Cutting planes from counting electrons and coupling spins: 6 electrons in 6 orbitals of Co(NH₂)₂⁺

Co(NH₂)₂⁺, linear at the metal. It lies in the yz plane. Bond lengths in Å: Co–N2, Co–N5 1.76. We keep 6 electrons in 6 atom-centred combinations of ROHF/def2-SVP orbitals of the quintet, and freeze the other 38. They are 1 = dxz(Co), 2 = px(N2), 3 = px(N5), 4 = dyz(Co), 5 = dx²−y²(Co), 6 = s(Co).

H = Σ h_pq E_pq + ½ Σ (pq|rs)(E_pq E_rs − δ_qr E_ps), where E_pq = a_p†a_q + b_p†b_q, and a and b annihilate up and down electrons. Our bounds are for this finite model, defined by these rounded integrals, with h_pq = h_qp, (pq|rs) = (qp|rs) = (rs|pq) and all others zero. All energies are in millihartree.
h11 = −3703, h22 = −2061, h33 = −2061, h44 = −3669, h55 = −3672, h66 = −2096, h12 = 22, h13 = −22, h23 = −11, h56 = 143
(11|11) = 936, (11|22) = 293, (11|33) = 293, (11|44) = 875, (11|55) = 888, (11|66) = 428, (22|22) = 651, (22|33) = 148, (22|44) = 290, (22|55) = 283, (22|66) = 285, (33|33) = 651, (33|44) = 290, (33|55) = 283, (33|66) = 285, (44|44) = 960, (44|55) = 876, (44|66) = 430, (55|55) = 958, (55|66) = 426, (66|66) = 313
(12|12) = 3, (13|13) = 3, (14|14) = 36, (15|15) = 30, (16|16) = 8, (25|25) = 1, (26|26) = 7, (35|35) = 1, (36|36) = 7, (45|45) = 41, (46|46) = 7, (56|56) = 16
(11|12) = −30, (11|13) = 30, (11|56) = −57, (22|12) = 4, (22|13) = 5, (22|56) = −6, (33|12) = −5, (33|13) = −4, (33|56) = −6, (44|12) = −28, (44|13) = 28, (44|56) = −46, (55|12) = −29, (55|13) = 29, (55|56) = −54, (66|12) = −6, (66|13) = 6, (66|23) = 1, (66|56) = −14
(12|13) = −1, (12|56) = 3, (13|56) = −3, (14|24) = −2, (14|34) = 2, (15|16) = 3, (15|25) = −1, (15|26) = 1, (15|35) = 1, (15|36) = −1, (26|36) = 1, (45|46) = −6

How far can a lower bound on the energy E of the lowest quintet be raised by linear inequalities that can be derived by hand, with no new matrix conditions? The variational 2-RDM (two-electron reduced density matrix) lower bound, or bootstrap, is a semidefinite program. Its unknowns are the one- and two-body moments (expectation values), and it minimizes ⟨H⟩ under conditions that the true state meets. The moments that it finds, the minimizer, need not be those of any state. They can be taken real, and averaged over spin rotations and the changes of orbitals' signs that leave H unchanged. For an open shell, averaging over rotations makes the program smaller but the bound weaker. We start with the sum rules ⟨N⟩ = 6, ⟨E_pq N⟩ = 6⟨E_pq⟩ and ⟨S²⟩ = 6, and with ⟨O†O⟩ ≥ 0 for every O that removes two electrons (the P condition), adds two (Q) or moves one (G). At each step we try several further conditions, and keep the cheapest that gains at least three quarters as much as the best.

For orbital 1, say, n1 = E11, q1 = n1 − 1, S1 is its spin, and s1 and d1 project on single and double occupation. A configuration lists the number of electrons in each orbital. The upper bound comes from a trial state, here the lowest quintet eigenvector, at −11259.544. Its main configurations, with their weights rounded down, are 211110 58.8%, 121110 20.4%, 112110 20.4%, 211101 0.22%. Numbers are computed in floating point unless they are called proved. Proved bounds are rounded outwards. Unproved energies and gains can be off by 1 in their last digit, as we round them so that they add up. Working uses the printed numbers, an expectation value given without working uses the unrounded moments, and a 0 may be a small number rounded.

Step 1. P, Q and G give −11269.513, which leaves a gap of 9.969. We show a few of the moments, rounded, in units of 10⁻⁴. We mostly pick ones that differ a lot from the trial state's, or that a test below depends on.
moment | meaning | trial state | minimizer
d6 | s(Co) doubly occupied | 1 | 377
n6 | electrons in s(Co) | 28 | 798
s1 | dxz(Co) singly occupied | 4090 | 4827
q2n6 | excess electrons in px(N2) times electrons in s(Co) | 2 | −498
S1·S2 | spin correlation of dxz(Co) and px(N2) | 511 | 45
S4·S6 | spin correlation of dyz(Co) and s(Co) | 7 | 187
E65 | an electron from dx²−y²(Co) to s(Co) | 238 | 542
Against the trial state, the minimizer changes the terms of H that move no electrons by −11.81. Among the others, it saves most on moving an electron from dx²−y²(Co) to s(Co) (−4.72).

To find the numbered tests, we scan thousands of simple inequalities at the minimizer, and pick a few that it breaks, favouring short ones with a large estimated gain. For contrast, we sometimes add one that it meets.

(1) The spin of dyz(Co) can couple to s(Co) only while that holds one electron, and S4·S6 is −¾ in a singlet and ¼ in a triplet. So S4·S6 ≤ ¼ s6.
⟨¼ s6 − S4·S6⟩ = ¼(44) − 187 = −176, which is impossible. The trial state gives 0.

(2) Let F be the part of H on dxz(Co), dx²−y²(Co) and s(Co), with the mean field of electrons outside (1 in orbital 2, 1 in orbital 3, 1 in orbital 4), which makes h11 = −2263, h55 = −2251.5, h66 = −1106.5, h15 = 0, h16 = 0 and h56 = 88.
Diagonalizing it for each number of electrons and spin that can occur there, and rounding down to eighths, shows that F is at least: (0, 0) 0, (1, ½) −2263, (2, 0) −3605.5, (2, 1) −3657.625, (3, ½) −4099, (3, 3/2) −3933, (4, 0) −3971.5, (4, 1) −3944, (5, ½) −3486, (6, 0) −2175.
With X = n1 + n5 + n6 − 3 and T = S1 + S5 + S6, it follows that F ≥ L = −4140.25 − 146 X + 226 X² + 55 T². This is a subsystem constraint.
As plain numbers, the minimizer has ⟨F⟩ = −3930.87, ⟨X⟩ = −0.38, ⟨X²⟩ = 0.4393 and ⟨T²⟩ = 1.3152, so ⟨F − L⟩ = −3930.87 + 4140.25 + 146(−0.38) − 226(0.4393) − 55(1.3152) ≈ −17.72, which is impossible. The trial state gives 0.75.

(3) X = q2 + q3 + n6, the electrons in px(N2), px(N5) and s(Co) less 2, takes integer values, so X² ≥ X.
⟨X⟩ = ⟨q2 + q3 + n6⟩ = 1817 + 1817 + 798 = 4432
⟨X²⟩ = ⟨2 + n6 − s2 − s3 + 2 d6 + 2 q2q3 + 2 q2n6 + 2 q3n6⟩ = 20000 + 798 − 8176 − 8176 + 2(377) + 2(119) + 2(−498) + 2(−498) = 3446
⟨½X(X − 1)⟩ = ½(3446) − ½(4432) = −493, which is impossible. The trial state gives 4.3.

A triangle inequality says that the probabilities of an occupation pattern on three spin orbitals and of its opposite have a nonnegative sum.
A condition's cost is its number of Lagrange multipliers: one for an equation or inequality, and r(r + 1)/2 for each spin block with r rows, which makes 2034 for P, Q and G. Its gain is the rise in the bound when we add it and solve again.
condition | cost | gain
(1) alone | 1 | 0.714
(2) alone | 1 | 4.543
(3) alone | 1 | 6.364
(1), (2) and (3) | 3 | 7.381
(3) for every choice of orbitals | 20 | 6.541
(1) for every choice of orbitals | 30 | 0.833
all triangle inequalities | 440 | 5.062
We keep (3) alone, and the gap falls to 3.605.

Step 2.
moment | meaning | trial state | minimizer
d6 | s(Co) doubly occupied | 1 | 104
n6 | electrons in s(Co) | 28 | 260
S1·S4 | spin correlation of dxz(Co) and dyz(Co) | 1022 | 1055
S4·S6 | spin correlation of dyz(Co) and s(Co) | 7 | 60
E65 | an electron from dx²−y²(Co) to s(Co) | 238 | 417

(4) While dyz(Co) holds one electron, the other orbitals have spin 3/2 or 5/2, to make 2 in all. Then S4·S = ½(S² + S4² − (S − S4)²) is 3/2 or −1. So S4·S ≤ (3/2) s4.
⟨S4·S⟩ = ⟨¾ s4 + S1·S4 + S2·S4 + S3·S4 + S4·S5 + S4·S6⟩ = ¾(9984) + 1055 + 1998 + 1998 + 2479 + 60 = 15078
⟨(3/2) s4 − S4·S⟩ = (3/2)(9984) − 15078 = −102, which is impossible. The trial state gives 0.

(5) Let T = S5 + S6, the spin of dx²−y²(Co) and s(Co), and R = S − T. They must couple to spin 2, so T·S = ½(S² + T² − R²) is 0 if T² = 0, and otherwise has these ranges: T² = ¾, −1 to 3/2; T² = 2, −2 to 3. So 2 T² − T·S ≥ 0.
⟨T²⟩ = ⟨¾ s5 + ¾ s6 + 2 S5·S6⟩ = ¾(9917) + ¾(52) + 2(−46) ≈ 7385
⟨T·R⟩ = ⟨S1·S5 + S2·S5 + S3·S5 + S4·S5 + S1·S6 + S2·S6 + S3·S6 + S4·S6⟩ = 1010 + 1968 + 1968 + 2479 + 6 + 30 + 30 + 60 = 7551
With T·S = T² + T·R, ⟨2 T² − T·S⟩ = ⟨T² − T·R⟩ = 7385 − 7551 = −166, which is impossible. The trial state gives 0.

(6) W = S5·S6 − 2 S4·S6 vanishes unless s(Co) has an unpaired electron. If only orbital 5 has one too, W ≥ −¾, and if only 4 has, W ≥ −½. If both have, W is −¼ in the quartet and ¼ ± ½√7 in the doublets. So, rounding down, W ≥ −(9/8) s6.
⟨(9/8) s6 + S5·S6 − 2 S4·S6⟩ = (9/8)(52) + (−46) − 2(60) = −107.5, which is impossible. The trial state gives 16.5.

condition | cost | gain
(4) alone | 1 | 0.565
(5) alone | 1 | 0.555
(6) alone | 1 | 0.182
(2) alone | 1 | 0.908
(4), (5) and (6) | 3 | 0.643
(4) for every choice of orbitals | 6 | 0.565
(5) for every choice of orbitals | 15 | 0.555
(6) for every choice of orbitals | 120 | 0.182
all triangle inequalities | 440 | 0.928
We keep (2) alone, and the gap falls to 2.697.

Step 3.
moment | meaning | trial state | minimizer
d6 | s(Co) doubly occupied | 1 | 114
n6 | electrons in s(Co) | 28 | 253
q2q5 | excess electrons in px(N2) times excess electrons in dx²−y²(Co) | −2 | 70
q5n6 | excess electrons in dx²−y²(Co) times electrons in s(Co) | −26 | −201
E65 | an electron from dx²−y²(Co) to s(Co) | 238 | 341

(7) The spin of s(Co) can't pair fully with dxz(Co) and dx²−y²(Co) at once. They have spin j ≤ 1, and its product with a spin ½ is at least −(j + 1)/2. So S6·(S1 + S5) ≥ −s6.
⟨s6 + S1·S6 + S5·S6⟩ = 25 + 2 + (−13) = 14, so it holds. The trial state gives 27.3.

(8) An odd number of electrons in px(N2) and s(Co) leaves a net spin. With Y = q2 − 2 q5 − n6 and T = S2 − S6, Y + 2Tz is odd, so its square is at least 1, and averaging over rotations gives 3Y² + 4T² ≥ 3.
⟨Y²⟩ = ⟨5 + n6 − s2 − 4 s5 + 2 d6 − 4 q2q5 − 2 q2n6 + 4 q5n6⟩ = 50000 + 253 − 8036 − 4(9906) + 2(114) − 4(70) − 2(−59) + 4(−201) = 1855
⟨T²⟩ = ⟨¾ s2 + ¾ s6 − 2 S2·S6⟩ = ¾(8036) + ¾(25) − 2(31) ≈ 5984
⟨3Y² + 4T² − 3⟩ = 3(1855) + 4(5984) − 30000 = −499, which is impossible. The trial state gives 131. Mixing in 499/630 ≈ 79% of the trial state would repair it, so alone it can close at most that much of the gap.

(9) X = 2 q5 + n6 takes integer values, so X² ≥ X.
⟨X⟩ = ⟨2 q5 + n6⟩ = 2(46) + 253 = 345
⟨X²⟩ = ⟨4 + n6 − 4 s5 + 2 d6 + 4 q5n6⟩ = 40000 + 253 − 4(9906) + 2(114) + 4(−201) = 53
⟨½X(X − 1)⟩ = ½(53) − ½(345) = −146, which is impossible. The trial state gives 27.1. So alone it can close at most 146/173.1 ≈ 84% of the gap.

(10) W = S5·S6 − 3 S2·S6 vanishes unless s(Co) has an unpaired electron. If only orbital 5 has one too, W ≥ −¾, and if only 2 has, W ≥ −¾. If both have, W is −½ in the quartet and ½ ± ½√13 in the doublets. So, rounding down, W ≥ −(11/8) s6.
⟨(11/8) s6 + S5·S6 − 3 S2·S6⟩ = (11/8)(25) + (−13) − 3(31) ≈ −72, which is impossible. The trial state gives 17.9. So alone it can close at most 72/89.9 ≈ 80% of the gap.

condition | cost | gain
(8) alone | 1 | 0.068
(9) alone | 1 | 0.222
(10) alone | 1 | 0.058
(4), (5) and (6) | 3 | 0.269
(9) for every choice of orbitals | 30 | 0.222
(7) for every choice of orbitals | 60 | 0.000
(8) for every choice of orbitals | 120 | 0.089
(10) for every choice of orbitals | 120 | 0.070
all triangle inequalities | 440 | 0.571
We keep all triangle inequalities, and the gap falls to 2.126.

Step 4.
moment | meaning | trial state | minimizer
n6 | electrons in s(Co) | 28 | 165
s2 | px(N2) singly occupied | 7955 | 8008
s4 | dyz(Co) singly occupied | 10000 | 9936
S4·S6 | spin correlation of dyz(Co) and s(Co) | 7 | 37
E65 | an electron from dx²−y²(Co) to s(Co) | 238 | 279
Against the trial state, the minimizer changes the terms of H that move no electrons by +2.52. Among the others, it saves most on moving an electron from dx²−y²(Co) to s(Co) (−4.23).

(11) Let T = S5 + S6, the spin of dx²−y²(Co) and s(Co), and R = S − T. They must couple to spin 2, so T·S = ½(S² + T² − R²) is 0 if T² = 0, and otherwise has these ranges: T² = ¾, −1 to 3/2; T² = 2, −2 to 3. So 3 + 6 T² − 5 T·S ≥ 0.
⟨T²⟩ = ⟨¾ s5 + ¾ s6 + 2 S5·S6⟩ = ¾(9928) + ¾(132) + 2(−28) = 7489
⟨T·R⟩ = ⟨S1·S5 + S2·S5 + S3·S5 + S4·S5 + S1·S6 + S2·S6 + S3·S6 + S4·S6⟩ = 1013 + 1977 + 1977 + 2476 + 0 + 26 + 26 + 37 = 7532
With T·S = T² + T·R, ⟨3 + 6 T² − 5 T·S⟩ = ⟨3 + T² − 5 T·R⟩ = 30000 + 7489 − 5(7532) = −171, which is impossible. The trial state gives 0.

(12) X = q2 + q3, the electrons in px(N2) and px(N5) less 2, takes integer values, so X² ≥ X.
⟨X⟩ = ⟨q2 + q3⟩ = 1991 + 1991 = 3982
⟨X²⟩ = ⟨2 − s2 − s3 + 2 q2q3⟩ = 20000 − 8008 − 8008 + 2(−15) = 3954
⟨½X(X − 1)⟩ = ½(3954) − ½(3982) = −14, which is impossible. The trial state gives 0.2.

condition | cost | gain
(11) alone | 1 | 0.155
(12) alone | 1 | 0.124
(9) alone | 1 | 0.000
(4), (5) and (6) | 3 | 0.271
(11) for every choice of orbitals | 15 | 0.161
(12) for every choice of orbitals | 15 | 0.186
The last addition has cut the gain of (9) from 0.222 to 0.000. We keep (4), (5) and (6), and the gap falls to 1.855.

Step 5.
moment | meaning | trial state | minimizer
n6 | electrons in s(Co) | 28 | 145
q5 | excess electrons in dx²−y²(Co) | −26 | −9
s4 | dyz(Co) singly occupied | 10000 | 9967
q5n6 | excess electrons in dx²−y²(Co) times electrons in s(Co) | −26 | −74
E65 | an electron from dx²−y²(Co) to s(Co) | 238 | 293

(13) X = q5 + n6, the electrons in dx²−y²(Co) and s(Co) less 1, takes integer values, so X² ≥ X.
⟨X⟩ = ⟨q5 + n6⟩ = −9 + 145 = 136
⟨X²⟩ = ⟨1 + n6 − s5 + 2 d6 + 2 q5n6⟩ = 10000 + 145 − 9935 + 2(7) + 2(−74) = 76
⟨½X(X − 1)⟩ = ½(76) − ½(136) = −30, which is impossible. The trial state gives 0.7.

condition | cost | gain
(13) alone | 1 | 0.090
(13) for every choice of orbitals | 15 | 0.090
(12) for every choice of orbitals | 15 | 0.076
(11) for every choice of orbitals | 15 | 0.026
We keep (13) alone, and the gap falls to 1.765.

Erdahl's T1 condition is ⟨O†O + OO†⟩ ≥ 0 for any sum O of products of three annihilators. The three-body terms cancel. T2 is like T1, but for products of a creator followed by two annihilators. T2′ extends T2 by letting each of its two squares add its own single annihilators, on any of the same orbitals, to O.
These five additions cost 446, and close 82% of the gap. Leaving out each addition in turn would lose 0.797, 0.397, 0.339, 0.292 and 0.090. For comparison, P, Q and G would leave 0.659 with all of T1 at a cost of 2695, or 0.754 with all of T2′ at a cost of 30201. On top of all of T2′, our inequalities would still gain 0.415, so it doesn't imply them all.

For the member of the multiplet with Sz = S, which S₊ annihilates, instead of the average over rotations, P, Q and G alone would cost 5772 and leave an energy gap of 0.000.

For the conditions that we kept, the Lagrange multipliers write H as a constant plus terms with nonnegative expectation values (a sum-of-squares certificate, too long to print). Rounding them and the trial state, checking in exact arithmetic and rounding the result outwards proves −11261.310 ≤ E ≤ −11259.544.
Evaluating the certificate in the trial state shows where the remaining gap is, rounded so as to add up: 0.167 in P, 0.317 in Q, 0.890 in G, 0.063 in (3), 0.200 in (2), 0.124 in all triangle inequalities and 0.004 in (13). The other condition has under 0.001.